Rotating before bounding: the Ising model in a tilted field on a triangle

Each site has a spin ½ with Pauli matrices X, Y, Z, and a string is a product of these. Enclose the lowest eigenvalue E₀ of
  (a) H = −Z₁Z₂ − Z₁Z₃ − Z₂Z₃ − 2X₁ − 4X₂ − 4X₃ − Z₁ − Z₂ − Z₃
  (b) H = Z₁Z₂ + Z₁Z₃ + Z₂Z₃ − 4X₁ − 4X₂ − 4X₃ − Z₁ − Z₂ − Z₃

Bounds, including intermediate ones, are rounded outwards (lower ones down, upper ones up). Percentages come from the rounded numbers as printed.

(a) A sum Σ aP of mutually anticommuting strings squares to Σ a², so it is at least −√(Σ a²). Splitting the terms into such groups,
  −2X₁ − Z₁ ≥ −√(4 + 1) = −√5
  −4X₂ − Z₂ ≥ −√(16 + 1) = −√17
  −4X₃ − Z₃ ≥ −√(16 + 1) = −√17
  −Z₁Z₂ − Z₁Z₃ − Z₂Z₃ ≥ −3 (term by term)
and E₀ ≥ −3 − √5 − 2√17 ≥ −13.4823.

A unitary U = exp(iθG/2) keeps the spectrum but changes this bound, so G and θ can be chosen to improve it. A string P that anticommutes with G becomes U†PU = cP + i·sPG, where c = cos θ and s = sin θ. G = Z₁Y₂ with c = 0.96, s = 0.28 sends
  −Z₁Z₂ → −0.96Z₁Z₂ − 0.28X₂, −Z₂Z₃ → −0.96Z₂Z₃ − 0.28Z₁X₂Z₃, −2X₁ → −1.92X₁ − 0.56Y₁Y₂, −4X₂ → −3.84X₂ + 1.12Z₁Z₂, −Z₂ → −0.96Z₂ − 0.28Z₁X₂
and gives H′ = 0.16Z₁Z₂ − 4.12X₂ − Z₁Z₃ − 0.96Z₂Z₃ − 0.28Z₁X₂Z₃ − 1.92X₁ − 0.56Y₁Y₂ − 4X₃ − Z₁ − 0.96Z₂ − 0.28Z₁X₂ − Z₃.

Grouping again,
  −1.92X₁ − Z₁ ≥ −2.165
  −4.12X₂ − 0.96Z₂ − 0.56Y₁Y₂ ≥ −4.268
  −0.28Z₁X₂ + 0.16Z₁Z₂ ≥ −0.323
  −4X₃ − Z₁Z₃ ≥ −4.124
  −Z₃ ≥ −1
  −0.28Z₁X₂Z₃ − 0.96Z₂Z₃ ≥ −1
so E₀ ≥ −12.88.

For an upper bound, use the original H and take the state (unnormalized, with Z = 1 on ↑):
  7|↑↑↑⟩ + 4|↑↑↓⟩ + 4|↑↓↑⟩ + 3|↑↓↓⟩ + 3|↓↑↑⟩ + 2|↓↑↓⟩ + 2|↓↓↑⟩ + 2|↓↓↓⟩ on sites 1, 2 and 3, with ⟨X₁⟩ = 86/111, ⟨Z₁⟩ = 23/37, ⟨X₂⟩ = ⟨X₃⟩ = 100/111, ⟨Z₂⟩ = ⟨Z₃⟩ = 15/37, ⟨Z₁Z₂⟩ = ⟨Z₁Z₃⟩ = 35/111, ⟨Z₂Z₃⟩ = 31/111
This gives ⟨H⟩ = −35/111 − 35/111 − 31/111 − 2·(86/111) − 4·(100/111) − 4·(100/111) − 23/37 − 15/37 − 15/37 = −1232/111 ≤ −11.0990.

Hence −12.88 ≤ E₀ ≤ −11.0990, a gap of 16% of the trial energy's depth below the spectrum's mean (at 0). Numerically (uncertified) E₀ ≈ −11.1217, so the lower bound has 99% of the slack.

(b) Grouping the terms,
  −4X₁ − Z₁ ≥ −√(16 + 1) = −√17
  −4X₂ − Z₂ ≥ −√(16 + 1) = −√17
  −4X₃ − Z₃ ≥ −√(16 + 1) = −√17
  Z₁Z₂ + Z₁Z₃ + Z₂Z₃ ≥ −3 (term by term)
and E₀ ≥ −3 − 3√17 ≥ −15.3694.

G = Y₁ with c = 0.96, s = 0.28 sends
  Z₁Z₂ → 0.96Z₁Z₂ + 0.28X₁Z₂, Z₁Z₃ → 0.96Z₁Z₃ + 0.28X₁Z₃, −4X₁ → −3.84X₁ + 1.12Z₁, −Z₁ → −0.96Z₁ − 0.28X₁
and gives H′ = 0.96Z₁Z₂ + 0.28X₁Z₂ + 0.96Z₁Z₃ + 0.28X₁Z₃ + Z₂Z₃ − 4.12X₁ + 0.16Z₁ − 4X₂ − 4X₃ − Z₂ − Z₃.
G = Y₂ with c = 0.96, s = 0.28 sends
  0.96Z₁Z₂ → 0.9216Z₁Z₂ + 0.2688Z₁X₂, 0.28X₁Z₂ → 0.2688X₁Z₂ + 0.0784X₁X₂, Z₂Z₃ → 0.96Z₂Z₃ + 0.28X₂Z₃, −4X₂ → −3.84X₂ + 1.12Z₂, −Z₂ → −0.96Z₂ − 0.28X₂
and gives H″ = 0.9216Z₁Z₂ + 0.2688Z₁X₂ + 0.2688X₁Z₂ + 0.0784X₁X₂ + 0.96Z₁Z₃ + 0.28X₁Z₃ + 0.96Z₂Z₃ + 0.28X₂Z₃ − 4.12X₁ + 0.16Z₁ − 4.12X₂ + 0.16Z₂ − 4X₃ − Z₃.

Grouping again,
  −4.12X₁ + 0.2688Z₁X₂ + 0.9216Z₁Z₂ ≥ −4.231
  0.16Z₁ + 0.28X₁Z₃ ≥ −0.323
  −4.12X₂ + 0.96Z₂Z₃ ≥ −4.231
  0.0784X₁X₂ + 0.2688X₁Z₂ + 0.96Z₁Z₃ ≥ −1
  0.16Z₂ + 0.28X₂Z₃ ≥ −0.323
  −4X₃ − Z₃ ≥ −4.124
so E₀ ≥ −14.232.

For an upper bound, use the rotated H and take the state with X₁ = X₂ = X₃ = 1. Only products of the fixed strings have nonzero means, so ⟨Z₁Z₂⟩ = ⟨Z₁X₂⟩ = ⟨X₁Z₂⟩ = ⟨Z₁Z₃⟩ = ⟨X₁Z₃⟩ = ⟨Z₂Z₃⟩ = ⟨X₂Z₃⟩ = ⟨Z₁⟩ = ⟨Z₂⟩ = ⟨Z₃⟩ = 0, ⟨X₁X₂⟩ = 1. This gives ⟨H″⟩ = 0.0784 − 4.12 − 4.12 − 4 = −12.1616.

Hence −14.232 ≤ E₀ ≤ −12.1616, a gap of 17% of the trial energy's depth below the spectrum's mean (at 0). Numerically E₀ ≈ −12.4036, so the lower bound has 88% of the slack.